Is there a bond in the 3dπ state of BH⁵⁺?

An electron in ℝ³ has H = −½Δ − 5/r_A − 1/r_B in atomic units, with A and B fixed R apart. In ξ = (r_A+r_B)/R and η = (r_B−r_A)/R, the level that becomes 3d in the united atom, 3dπ, has axial angular momentum m = 1, no node in ξ and one node in η. With its energy E(R), does W = E + 5/R have a well, or dip under its limit at infinite R?

Bounds are rounded outwards (lower ones down, upper ones up), with distances after "good to" rounded up. The percentage and the limit on t come from the printed numbers, and are rounded down.

2pπ and 3dπ never cross, so at large R they end at −25/8 (n = 2 on A) and −25/18 (n = 3 on A), 3dπ with parabolic numbers n₁ = 0, n₂ = 1. There W ≈ −25/18 + 4/R − 9/(10R²) + 9/(25R³) (uncertified), which repels at long range through the charges 1 and 4 of the fragments.

With E = −2p²/R², 2r_Ar_B(H−E) is the sum of X = −∂(ξ²−1)∂ + 1/(ξ²−1) + p²(ξ²−1) − 6Rξ on ξ > 1 and Y = −∂(1−η²)∂ + 1/(1−η²) + p²(1−η²) − 4Rη on |η| < 1. X's lowest eigenvalue α and Y's second β grow with p and cancel at the level, so 3dπ lies above a trial energy exactly when α + β > 0 there. On Laguerre and Legendre series, X and Y are diagonal plus a sum of squares. Dropping the squares beyond a cut gives exact floors under α and β, and zeroing the coefficients beyond it gives ceilings. At R = 24.6, cuts at N Laguerre and L Legendre terms give:
N | L | W ≥ | W ≤ | above −25/18?
2 | 9 | −3.746 | −0.892 | undecided
2 | 11 | −1.635 | −1.069 | undecided
2 | 13 | −1.510 | −1.174 | undecided
2 | 15 | −1.291 | −1.216 | yes
2 | 17 | −1.235 | −1.226 | yes
2 | 19 | −1.229 | −1.227 | yes

By the virial theorem the product RE falls as R grows, with slope −⟨−½Δ⟩. So a floor under E at R keeps W ≥ −25/18 inwards as far as (RE + 5)/(−25/18). From R = 30:
E(30) ≥ −1.43, so RW ≥ 30×(−1.43) + 5 = −37.9, good to 27.3.
E(27.3) ≥ −1.43, so RW ≥ 27.3×(−1.43) + 5 = −34.039, good to 24.6.
E(24.6) ≥ −1.44, so RW ≥ 24.6×(−1.44) + 5 = −30.424, good to 22.
E(22) ≥ −1.44, so RW ≥ 22×(−1.44) + 5 = −26.68, good to 19.3.
E(19.3) ≥ −1.45, so RW ≥ 19.3×(−1.45) + 5 = −22.985, good to 16.6.
E(16.6) ≥ −1.46, so RW ≥ 16.6×(−1.46) + 5 = −19.236, good to 13.9.
E(13.9) ≥ −1.47, so RW ≥ 13.9×(−1.47) + 5 = −15.433, good to 11.2.
E(11.2) ≥ −1.49, so RW ≥ 11.2×(−1.49) + 5 = −11.688, good to 8.5.
E(8.5) ≥ −1.52, so RW ≥ 8.5×(−1.52) + 5 = −7.92, good to 5.8.
E(5.8) ≥ −1.59, so RW ≥ 5.8×(−1.59) + 5 = −4.222, good to 3.1.
E(3.1) ≥ −1.78, so RW ≥ 3.1×(−1.78) + 5 = −0.518, good to 0.4.
E(0.4) ≥ −2.01, so RW ≥ 0.4×(−2.01) + 5 = 4.196, which isn't negative.
These 12 steps (0.2 s) prove W ≥ −25/18 for all R ≤ 30. They exclude neither a well above −25/18 nor one beyond 30. The 4/R alone would allow steps of 4/(25/18) ≈ 2.88; the first is 2.7, and the shortest but the last 2.6.

At R = 24.6, E ≤ −1.4309 lies at least 0.042 under −25/18, which is at least 20.6% of the repulsion 5/24.6. Multiplying both charges by t and dividing R by t multiplies E by t² and the repulsion by t³, so 3dπ would dip under its limit for t < 0.206.